Lowest level of a nonomino with free and hard walls

· · · · A ·
· B C D E F
G H · · · ·
· I · · · ·

In the union of these 9 unit squares, a particle has the energy ∫|∇ψ|² + ∮αψ², so that ∂ψ/∂n + αψ = 0 on the boundary. Here α = ∞ (hard, ψ = 0) along the right of HI, the top of BCD and the right of F; and α = 0 (free, or Neumann) on every other wall. Bound the lowest eigenvalue λ, in the continuum. How does λ respond to a change of one wall?

Bounds are rounded outwards (lower ones down, upper ones up). Gaps come from the printed bounds.

Along a straight run of squares, the energy per unit probability is at least the lowest level of an interval with the same length and end coefficients.

direction | runs | length | α at the ends | level ≥
along x | A | 1 | 0, 0 | 0
along x | BCDEF | 5 | 0, ∞ | 0.098
along x | GH | 2 | 0, ∞ | 0.616
along x | I | 1 | 0, ∞ | 2.467
along y | AE | 2 | 0, 0 | 0
along y | BHI | 3 | 0, ∞ | 0.274
along y | C, D | 1 | 0, ∞ | 2.467
along y | F, G | 1 | 0, 0 | 0

No square's two runs are cheaper than A's, so slicing gives only λ ≥ 0.

From above, try a piecewise bilinear ψ with these corner values:

 ·  ·  ·  ·  0  0  ·
 ·  0  0  0  0  0  0
17  9  0  0  0  0  0
17  9  0  ·  ·  ·  ·
 ·  4  0  ·  ·  ·  ·

Summed over A to I, ∫|∇ψ|² = (0 + 324 + 0 + 0 + 0 + 0 + 384 + 486 + 316)/6 = 755/3 and ∫ψ² = (0 + 324 + 0 + 0 + 0 + 0 + 6276 + 972 + 532)/36 = 2026/9. So λ ≤ 2265/2026 ≤ 1.118.

Hersch's method gives each shared edge its own number p, and adds p∫ψ² over that edge to the energy on one side and −p∫ψ² on the other, which changes nothing in total. Each square then separates into intervals with these Robin coefficients at their ends (α at walls), and λ is at least the lowest square's level. The table gives each interval's two coefficients and its ground state, with rounded constants and coordinates measured within the square, and adds up the exact levels, each rounded down.

square | x ends: ground state | y ends: ground state | level ≥
A | (0, 0): 1 | (0.8, 0): cos(0.791(1−y)) | 0.625
B | (0, −1.5): cosh(1.62x) | (0.5, ∞): sin(1.84(1−y)) | −2.631 + 3.373 = 0.742
C | (1.5, −1.3): sinh(1.28x + 1.3) | (0, ∞): cos(πy/2) | −1.651 + 2.467 = 0.816
D | (1.3, −1.3): exp(1.3x) | (0, ∞): cos(πy/2) | −1.690 + 2.467 = 0.777
E | (1.3, 0.7): cos(1.29x − 0.79) | (0, −0.8): cosh(1.03y) | 1.658 − 1.066 = 0.592
F | (−0.7, ∞): sin(0.921(1−x)) | (0, 0): 1 | 0.847
G | (0, 0.8): cos(0.791x) | (0, 0): 1 | 0.625
H | (−0.8, ∞): sin(0.759(1−x)) | (1.2, −0.5): sin(0.285y + 0.23) | 0.576 + 0.080 = 0.656
I | (0, ∞): cos(πx/2) | (0, −1.2): cosh(1.37y) | 2.467 − 1.869 = 0.598

Hence λ ≥ 0.592, set by E. Subdividing tightens this. Each row below uses the optimal p on its grid for the lower bound, and Rayleigh–Ritz with piecewise biquadratic functions for the upper one. Graded parts grow as 1:3:5:… from both ends.

parts per side | numbers p | functions | lower | upper | gap/upper | time
1 | 8 | 42 | 0.642 | 0.950 | 32% | 9 ms
2 equal | 52 | 158 | 0.703 | 0.938 | 25% | 20 ms
4 graded | 248 | 606 | 0.794 | 0.928 | 14% | 30 ms
8 graded | 1072 | 2366 | 0.844 | 0.905 | 6.7% | 0.1 s
16 graded | 4448 | 9342 | 0.869 | 0.895 | 2.9% | 0.7 s

With a single wall changed, the same two methods give these enclosures of λ, for seven of the 14 walls.

wall | α | lower | upper
right of HI | ∞ → 0 | 0.2501 | 0.2506
top of BCD | ∞ → 0 | 0.3103 | 0.3162
right of F | ∞ → 0 | 0.376 | 0.395
left of I | 0 → ∞ | 0.861 | 0.899
top of F | 0 → ∞ | 0.9249 | 0.9273
bottom of G | 0 → ∞ | 0.861 | 0.899
top of A | 0 → ∞ | 0.9250 | 0.9273